Shifting the density of three strictly correlated atoms on 8 sites of a kagome lattice

A finite lattice model has three atoms, at most one per site. Along two unit vectors at 60°, the sites are A (2,0), B (0,1), C (1,1), D (2,1), E (3,1), F (2,2), G (0,3), H (1,3):

     A
  B C D E
       F
    G H

The soft-core pair energy 100/(1 + r⁶/64) is rounded to w = 98, 70, 50, 16, 8 at squared distances r² = 1, 3, 4, 7, 9. For 0 ≤ x ≤ 0.9 the mean occupations are ρ = A 0.2, B 0.4, C 0.4, D x, E 0.2, F 0.4, G 0.9 − x, H 0.5. A plan is a mixture of configurations (lists of occupied sites) with these means, and V(x) is the least mean repulsion of any plan.

The pair energies are
   B  C  D  E  F  G  H
A 70 98 98 70 50 16 16
B    98 50  8 16 50 16
C       98 50 70 70 50
D          98 98 50 70
E             98 16 50
F                70 98
G                   98

Lower bounds. For a potential u on the sites, let c be the least of repulsion minus summed u over the 56 configurations. Averaging over a plan gives V(x) ≥ c + Σ u_i ρ_i(x), a line of slope u_D − u_G. Each u below is optimal at the stated x, and a configuration that attains c is in brackets.
1. At x = 0, u = (20, 34, 108, 80, 0, 74, 88, 82) has c = 130 − 190 = −60 (AGH) and Σuρ = 210.6 − 8x, so V ≥ 150.6 − 8x.
2. At x = 0.9, u = (62, 6, 96, 116, 48, 56, 0, 20) has c = 164 − 178 = −14 (ACH) and Σuρ = 95.2 + 116x, so V ≥ 81.2 + 116x.
3. Lines 1 and 2 cross at x ≈ 0.56, where u = (20, 0, 82, 74, 6, 68, 26, 40) has c = 164 − 142 = 22 (ACH) and Σuρ = 108.6 + 48x, so V ≥ 130.6 + 48x.
4. Lines 1 and 3 cross at x ≈ 0.36, where u = (26, 18, 100, 80, 0, 74, 66, 68) has c = 164 − 194 = −30 (ACH) and Σuρ = 175.4 + 14x, so V ≥ 145.4 + 14x.
5. Lines 2 and 3 cross at x ≈ 0.73, where u = (48, 0, 82, 102, 34, 74, 26, 46) has c = 164 − 176 = −12 (ACH) and Σuρ = 125.2 + 76x, so V ≥ 113.2 + 76x.
6. Lines 1 and 4 cross at x ≈ 0.24, where u = (34, 34, 108, 80, 0, 74, 74, 68) has c = 164 − 210 = −46 (ACH) and Σuρ = 193.8 + 6x, so V ≥ 147.8 + 6x.
7. Lines 3 and 4 cross at x ≈ 0.44, where u = (26, 18, 100, 80, 0, 74, 44, 46) has c = 164 − 172 = −8 (ACH) and Σuρ = 144.6 + 36x, so V ≥ 136.6 + 36x.
8. Lines 3 and 5 cross at x ≈ 0.62, where u = (42, 0, 82, 96, 28, 68, 26, 40) has c = 164 − 164 = 0 (ACH) and Σuρ = 117.4 + 70x, so V ≥ 117.4 + 70x.

Upper bounds. At both ends, and wherever the highest line changes, a plan attains it:
x = 0: 0.3 BFG + 0.2 AGH + 0.2 CEG + 0.2 CGH + 0.1 BFH costs 0.3·136 + 0.2·130 + 0.2·136 + 0.2·218 + 0.1·130 = 150.6.
Lines 1 and 6, x = 2.8/14 = 0.2: 0.2 AGH + 0.2 BDH + 0.2 CEG + 0.2 CFG + 0.1 BFG + 0.1 BFH costs 0.2·130 + 0.2·136 + 0.2·136 + 0.2·210 + 0.1·136 + 0.1·130 = 149.
Lines 6 and 4, x = 2.4/8 = 0.3: 0.3 BDH + 0.2 CEG + 0.2 CFG + 0.1 AFG + 0.1 AGH + 0.1 BFH costs 0.3·136 + 0.2·136 + 0.2·210 + 0.1·136 + 0.1·130 + 0.1·130 = 149.6.
Lines 4 and 7, x = 8.8/22 = 0.4: 0.3 BDH + 0.2 AFG + 0.2 CEG + 0.1 BFH + 0.1 CDH + 0.1 CFG costs 0.3·136 + 0.2·136 + 0.2·136 + 0.1·130 + 0.1·218 + 0.1·210 = 151.
Lines 7 and 3, x = 6/12 = 0.5: 0.2 AFG + 0.2 BDH + 0.2 CDH + 0.2 CEG + 0.1 BDF + 0.1 BFH costs 0.2·136 + 0.2·136 + 0.2·218 + 0.2·136 + 0.1·164 + 0.1·130 = 154.6.
Lines 3 and 8, x = 13.2/22 = 0.6: 0.2 AFG + 0.2 BDF + 0.2 BDH + 0.2 CDH + 0.1 CEG + 0.1 CEH costs 0.2·136 + 0.2·164 + 0.2·136 + 0.2·218 + 0.1·136 + 0.1·150 = 159.4.
Lines 8 and 5, x = 4.2/6 = 0.7: 0.3 BDF + 0.2 CDH + 0.2 CEH + 0.1 ADG + 0.1 AFG + 0.1 BDH costs 0.3·164 + 0.2·218 + 0.2·150 + 0.1·164 + 0.1·136 + 0.1·136 = 166.4.
Lines 5 and 2, x = 32/40 = 0.8: 0.4 BDF + 0.2 CDH + 0.2 CEH + 0.1 ADG + 0.1 ADH costs 0.4·164 + 0.2·218 + 0.2·150 + 0.1·164 + 0.1·184 = 174.
x = 0.9: 0.4 BDF + 0.2 ADH + 0.2 CDH + 0.1 CDE + 0.1 CEH costs 0.4·164 + 0.2·184 + 0.2·218 + 0.1·246 + 0.1·150 = 185.6.
Mixing neighbouring plans attains it in between, so V is exact throughout. Its greatest sag below its end-to-end chord is 15.44, and relative to that the largest gap was 73% with 2 lines, 19% with 3 or 4, 5.0% with 5 or 6 and 3.1% with 7.

At a kink two potentials are optimal, so their difference stops a combination of counts n from fluctuating:
x | slope | in every optimal plan
0.2 | −8 → 6 | n(A) − n(GH) = −1
0.3 | 6 → 14 | 2n(B) + n(ACG) = 2
0.4 | 14 → 36 | n(GH) = 1
0.5 | 36 → 48 | n(E) − n(BCG) = −1
0.6 | 48 → 70 | n(ADE) = 1
0.7 | 70 → 76 | n(BCG) = 1
0.8 | 76 → 116 | 5n(GH) + 4n(F) + n(B) = 5, and also n(BGH) = 1
For any bias b between 76 and 116, V(x) − bx is least at x = 0.8.